Testing six moments of three qubits

X, Y, Z are Pauli matrices. Does any state have these means?
  (a) ⟨X₂⟩ = 0.5, ⟨Z₃⟩ = −0.3, ⟨X₂Z₃⟩ = 0.7, ⟨Z₁Z₃⟩ = 0.3, ⟨X₁Y₂Y₃⟩ = 0, ⟨Y₁Y₂X₃⟩ = −0.2
  (b) ⟨X₂⟩ = −0.3, ⟨Z₃⟩ = −0.3, ⟨X₂Z₃⟩ = −0.3, ⟨Z₁Z₃⟩ = −0.4, ⟨X₁Y₂Y₃⟩ = 0.4, ⟨Y₁Y₂X₃⟩ = −0.8
  (c) ⟨X₂⟩ = 0.1, ⟨Z₃⟩ = 0.4, ⟨X₂Z₃⟩ = −0.7, ⟨Z₁Z₃⟩ = −0.2, ⟨X₁Y₂Y₃⟩ = −0.1, ⟨Y₁Y₂X₃⟩ = 0.9
  (d) ⟨X₂⟩ = 0.7, ⟨Z₃⟩ = −0.5, ⟨X₂Z₃⟩ = −0.7, ⟨Z₁Z₃⟩ = 0.4, ⟨X₁Y₂Y₃⟩ = 0, ⟨Y₁Y₂X₃⟩ = 0.4

(a) For A = x₁·Z₂ + x₂·iY₂ + x₃·iY₁X₃ + x₄·iY₂Z₃ + x₅·iX₁Y₃ with real x, every state has ⟨A†A⟩ = xᵀMx ≥ 0. Here Mᵢⱼ is the real part of ⟨Oᵢ†Oⱼ⟩, for the operators O in A:
  M₁₁ = 1; M₁₂ = ⟨X₂⟩; M₁₃ = 0; M₁₄ = ⟨X₂Z₃⟩; M₁₅ = 0
  M₂₂ = 1; M₂₃ = ⟨Y₁Y₂X₃⟩; M₂₄ = ⟨Z₃⟩; M₂₅ = ⟨X₁Y₂Y₃⟩
  M₃₃ = 1; M₃₄ = 0; M₃₅ = ⟨Z₁Z₃⟩
  M₄₄ = 1; M₄₅ = 0
  M₅₅ = 1
With the given numbers, M = [[1, 0.5, 0, 0.7, 0], [0.5, 1, −0.2, −0.3, 0], [0, −0.2, 1, 0, 0.3], [0.7, −0.3, 0, 1, 0], [0, 0, 0.3, 0, 1]]. No principal 2 × 2 minor is negative. Completing squares,
  10xᵀMx = (1/10)(3x₃ + 10x₅)² + (1/910)(−20x₂ + 91x₃)² + (1/10)(10x₁ + 5x₂ + 7x₄)² + (1/510)(−65x₂ + 51x₄)² − (5680/4641)x₂².

The squared forms are independent, so a negative coefficient makes xᵀMx negative for some x, and no state has these means. For example, A = 3Z₂ − 2iY₂ − 3iY₂Z₃ demands 22 − 12⟨X₂⟩ − 18⟨X₂Z₃⟩ + 12⟨Z₃⟩ ≥ 0, but 22 − 12·0.5 − 18·0.7 + 12·(−0.3) = −0.2.

(b) With the given numbers, M = [[1, −0.3, 0, −0.3, 0], [−0.3, 1, −0.8, −0.3, 0.4], [0, −0.8, 1, 0, −0.4], [−0.3, −0.3, 0, 1, 0], [0, 0.4, −0.4, 0, 1]]. Completing squares,
  10xᵀMx = (2/5)(−4x₂ + 5x₃ − 2x₅)² + (2/105)(2x₂ + 21x₅)² + (1/10)(10x₁ − 3x₂ − 3x₄)² + (13/70)(−3x₂ + 7x₄)² + (20/21)x₂².

No square has a negative coefficient, which proves nothing by itself. But the means are those of |↑↑↑⟩ − |↑↓↑⟩ − 3|↑↓↓⟩ + 2|↓↑↑⟩ + 2|↓↑↓⟩ − |↓↓↑⟩ (with Z = 1 on ↑), of squared norm 20.

(c) With the given numbers, M = [[1, 0.1, 0, −0.7, 0], [0.1, 1, 0.9, 0.4, −0.1], [0, 0.9, 1, 0, −0.2], [−0.7, 0.4, 0, 1, 0], [0, −0.1, −0.2, 0, 1]]. Completing squares,
  10xᵀMx = (1/10)(10x₁ + x₂ − 7x₄)² + (1/510)(47x₂ + 51x₄)² + (1/10)(9x₂ + 10x₃ − 2x₅)² + (1/15)(x₂ + 12x₅)² − (265/102)x₂².

No state has these means: A = Z₂ − iY₂ + iY₁X₃ + iY₂Z₃ demands 4 − 2⟨X₂⟩ + 2⟨X₂Z₃⟩ − 2⟨Y₁Y₂X₃⟩ − 2⟨Z₃⟩ ≥ 0, but 4 − 2·0.1 + 2·(−0.7) − 2·0.9 − 2·0.4 = −0.2.

(d) With the given numbers, M = [[1, 0.7, 0, −0.7, 0], [0.7, 1, 0.4, −0.5, 0], [0, 0.4, 1, 0, 0.4], [−0.7, −0.5, 0, 1, 0], [0, 0, 0.4, 0, 1]]. Completing squares,
  10xᵀMx = (2/5)(2x₃ + 5x₅)² + (2/105)(10x₂ + 21x₃)² + (1/10)(10x₁ + 7x₂ − 7x₄)² + (1/510)(−x₂ + 51x₄)² + (380/119)x₂².

The means pass, and are those of |↑↑↓⟩ + |↑↓↑⟩ + |↑↓↓⟩ + 2|↓↑↑⟩ + 2|↓↑↓⟩ + 3|↓↓↓⟩, of squared norm 20.